A particle in an octomino

· · · A ·
· B · C D
E F G H ·

A to H are unit squares. Bound the lowest eigenvalue λ of the continuum −∇² in the lettered region, with ψ = 0 on its walls. How much does λ rise when one square is removed?

Bounds, including those on each rise, are rounded outwards (lower ones down, upper ones up). Gaps and rises come from the printed bounds.

Enlarging the region lowers λ, so the enclosing 5×3 box gives λ ≥ π²(1/25 + 1/9) ≥ 1.491. Rounding it into a disc of the same area 8 also lowers it (Faber–Krahn), so λ ≥ 2.4048²π/8 ≥ 2.271. Along a wall-to-wall chord of length ℓ, the kinetic energy is at least π²/ℓ² per unit probability. Summed over the axis-parallel chords through a point, 1/ℓ² is 1/16 + 1/9 = 25/144 in H; 1/16 + 1/4 = 5/16 in F; 1/9 + 1/4 = 13/36 in C; 1/16 + 1 = 17/16 in E and G; 1/9 + 1 = 10/9 in A; 1/4 + 1 = 5/4 in B and D. So λ ≥ 25π²/144 ≥ 1.713.

The inscribed 4×1 rectangle EFGH gives λ ≤ 17π²/16 ≤ 10.49. A better trial state mixes the normalized ground states of four rectangles, each extended by zero: u₁ on EFGH (4×1, level 10.49), u₂ on ACH (1×3, level 10.97), u₃ on BF (1×2, level 12.34) and u₄ on CD (2×1, level 12.34). Where they overlap, (∫uᵢuⱼ, ∫∇uᵢ·∇uⱼ) is (0.0859, 0.148) for u₁u₂; (0.347, 1.08) for u₁u₃; (0.429, 1.54) for u₂u₄. These are rounded to the safe side, and ψ = 10u₁ + 9u₂ + 6u₃ + 6u₄ has ∫ψ² ≥ 356.434 and ∫|∇ψ|² ≤ 3148.61, so λ ≤ 8.834.

Hersch's method gives each shared edge its own number p, and adds p∫ψ² over that edge to the energy on one side and −p∫ψ² on the other, which changes nothing in total. Each square then separates into intervals with these Robin coefficients at their ends (∞ at walls), and λ is at least the lowest square's level. The table gives each interval's two coefficients and its ground state, with rounded constants and coordinates measured within the square, and adds up the exact levels, each rounded down.

square | x ends: ground state | y ends: ground state | level ≥
A | (∞, ∞): sin(πx) | (−1.9, ∞): sinh(1.80(1−y)) | 9.86 − 3.24 = 6.62
B | (∞, ∞): sin(πx) | (−1.9, ∞): sinh(1.80(1−y)) | 9.86 − 3.24 = 6.62
C | (∞, 1.9): sin(2.27x) | (0.3, 1.9): sin(1.23(1−y) + 0.58) | 5.14 + 1.52 = 6.66
D | (−1.9, ∞): sinh(1.80(1−x)) | (∞, ∞): sin(πy) | −3.24 + 9.86 = 6.62
E | (∞, −1.9): sinh(1.80x) | (∞, ∞): sin(πy) | −3.24 + 9.86 = 6.62
F | (1.9, 0.3): sin(1.23x + 0.58) | (∞, 1.9): sin(2.27y) | 1.52 + 5.14 = 6.66
G | (−0.3, −1.6): cosh(1.74x − 0.17) | (∞, ∞): sin(πy) | −3.05 + 9.86 = 6.81
H | (1.6, ∞): sin(2.20(1−x)) | (∞, −0.3): sin(1.35y) | 4.83 + 1.82 = 6.65

Hence λ ≥ 6.62, set by A, B, D and E. Subdividing tightens this. Each row below uses the optimal p on its grid for the lower bound, and Rayleigh–Ritz with piecewise biquadratic functions for the upper one. Graded parts grow as 1:3:5:… from both ends.

parts per side | numbers p | functions | lower | upper | gap/upper | time
1 | 7 | 15 | 6.67 | 7.95 | 16% | 7 ms
2 equal | 46 | 93 | 7.02 | 7.83 | 10% | 10 ms
4 equal | 220 | 441 | 7.36 | 7.75 | 5.0% | 30 ms
8 equal | 952 | 1905 | 7.54 | 7.72 | 2.3% | 0.1 s
8 graded | 952 | 1905 | 7.622 | 7.706 | 1.1% | 90 ms
16 graded | 3952 | 7905 | 7.678 | 7.703 | 0.32% | 0.4 s

The certificate's 6.62 closes 80% of the gap between Faber–Krahn's 2.271 and the upper bound 7.703.

Removing a square can only raise λ. The same method encloses the new level, here for six of the squares, favouring the well-occupied ones, beside the (uncertified) probability that each held before. Rises are measured from [7.678, 7.703].

removed | probability | lower | upper | rise
A | 5.1% | 7.989 | 8.024 | 3.7% to 4.6%
C, which cuts off A and D | 48% | 8.068 | 8.101 | 4.7% to 5.6%
D | 8.9% | 8.024 | 8.058 | 4.1% to 5.0%
E | 0.8% | 7.698 | 7.740 | at most 0.81%
F, which cuts off B and E | 7.7% | 7.729 | 7.771 | 0.33% to 1.3%
H, which cuts off ACD | 21% | 8.133 | 8.167 | 5.5% to 6.4%